Model of an ion on its second red and first blue sidebands: lowest level of a sector

A doublet (σz = ±1, σ₊ = σ₋† = |↑⟩⟨↓|) couples to an untruncated oscillator a. In units of a's quantum,
H = a†a + 0.5σz + 0.6(a²σ₊ + a†²σ₋) + 0.4(a†σ₊ + aσ₋).
Enclose the lowest energy E among the states that H connects to |0,↓⟩ (no quanta).

Bounds are rounded outwards (lower ones down, upper ones up). Gaps, misses and percentage errors come from the printed numbers.

a²σ₊ annihilates |0,↓⟩, and a†σ₊ and a†²σ₋ alternately generate |0,↓⟩, |1,↑⟩, |3,↓⟩, |4,↑⟩, |6,↓⟩, …. In this chain d(n) = ⟨n|H|n⟩ and β(n) = ⟨n−1|H|n⟩², counting sites from 0.
|3j,↓⟩: d(2j) = 3j − 0.5, β(2j) = 0.36(3j)(3j−1).
|3j+1,↑⟩: d(2j+1) = (3j+1) + 0.5 = 3j + 1.5, β(2j+1) = 0.16(3j+1).
Thus d = −0.5, 1.5, 2.5, 4.5, 5.5, 7.5, 8.5, 10.5, … and β = 0, 0.16, 2.16, 0.64, 10.8, 1.12, 25.92, 1.6, ….

For any weight q > 0, a link can lower the energy by at most qψ(n)² + (β/q)ψ(n−1)², by a completed square. So H ≥ diag R, with R(n) = d(n) − q(n) − β(n+1)/q(n+1) and q(0) = 0. The weights q(2j) = 3j and q(2j+1) = 0.64(3j+1) give
R(2j) = 3j − 0.5 − 3j − 0.25 = −0.75,
R(2j+1) = 3j + 1.5 − 0.64(3j+1) − 0.36(3j+2) = 0.14.
So R = −0.75, 0.14, −0.75, 0.14, −0.75, … and E ≥ R(0) = −0.75.

Now keep sites 0 to 4 exact. For the tail, q(2j) = 0.9(3j) and q(2j+1) = 0.5(3j+1) give
R(2j) = 3j − 0.5 − 0.9(3j) − 0.32 = 0.3j − 0.82,
R(2j+1) = 3j + 1.5 − 0.5(3j+1) − 0.4(3j+2) = 0.3j + 0.2.
Beyond site 4, R(n) ≥ R(6) = 0.08 ≥ x = −0.6164, so there the pivots of H − x, eliminated inwards by p(n) = d(n) − x − β(n+1)/p(n+1), are at least q(n). From q(5) = 3.5, rounding down:
p(4): 6.1164 − 1.12/3.5 → 5.7964
p(3): 5.1164 − 10.8/5.7964 → 3.2531
p(2): 3.1164 − 0.64/3.2531 → 2.9196
p(1): 2.1164 − 2.16/2.9196 → 1.3765
p(0): 0.1164 − 0.16/1.3765 → 0.0001
All are positive, so E ≥ −0.6164. The state ψ = (200, −58, 29, −7, 4) has Σψ² = 44270 and Σdψ² = −20000 + 5046 + 2102.5 + 220.5 + 88 = −12543, and the links subtract 2(11600√0.16 + 1682√2.16 + 203√0.64 + 28√10.8) ≥ 14732.8, so ⟨H⟩ ≤ (−12543 − 14732.8)/44270 ≤ −0.6161.

The coupling lowers the level by S = d(0) − E ≈ 0.116. Each row is a separate certificate, whose pivots keep more digits than the worked ones.
last site kept | lower (pivots) | upper (chain cut there) | gap/S | time
1 | −0.622 | −0.577 | 0.39 | 4 ms
2 | −0.6188 | −0.6127 | 0.053 | 2 ms
3 | −0.6165 | −0.6149 | 0.014 | 2 ms
5 | −0.616213 | −0.616180 | 2.8e-4 | 4 ms
6 | −0.6162081 | −0.6162065 | 1.4e-5 | 5 ms
8 | −0.616207611 | −0.616207593 | 1.6e-7 | 3 ms

The bound −0.75 misses by 115% of S, of which 51% is ⟨R⟩ − R(0) and 49% the dropped squares. Uncertified, ⟨a†a⟩ ≈ 0.141 and ⟨σz⟩ ≈ −0.845.

Second-order perturbation theory about site 0 gives −0.5 − 0.16/2 ≈ −0.5800, which is too high by 31% of S. Fourth order adds (0.16/2²)(0.16/2 − 2.16/3) ≈ −0.0256, and the sum, −0.6056, is too high by 9.1% of S.

With the couplings scaled by λ, new round weights, and the miss and S taken from each row's upper bound:
λ | bound from the least R | E | its miss/S
0.25 | −0.51250 | [−0.50511, −0.50510] | 145%
0.5 | −0.5500 | [−0.5218, −0.5217] | 130%
1.5 | −2.750 | [−1.264, −1.263] | 195%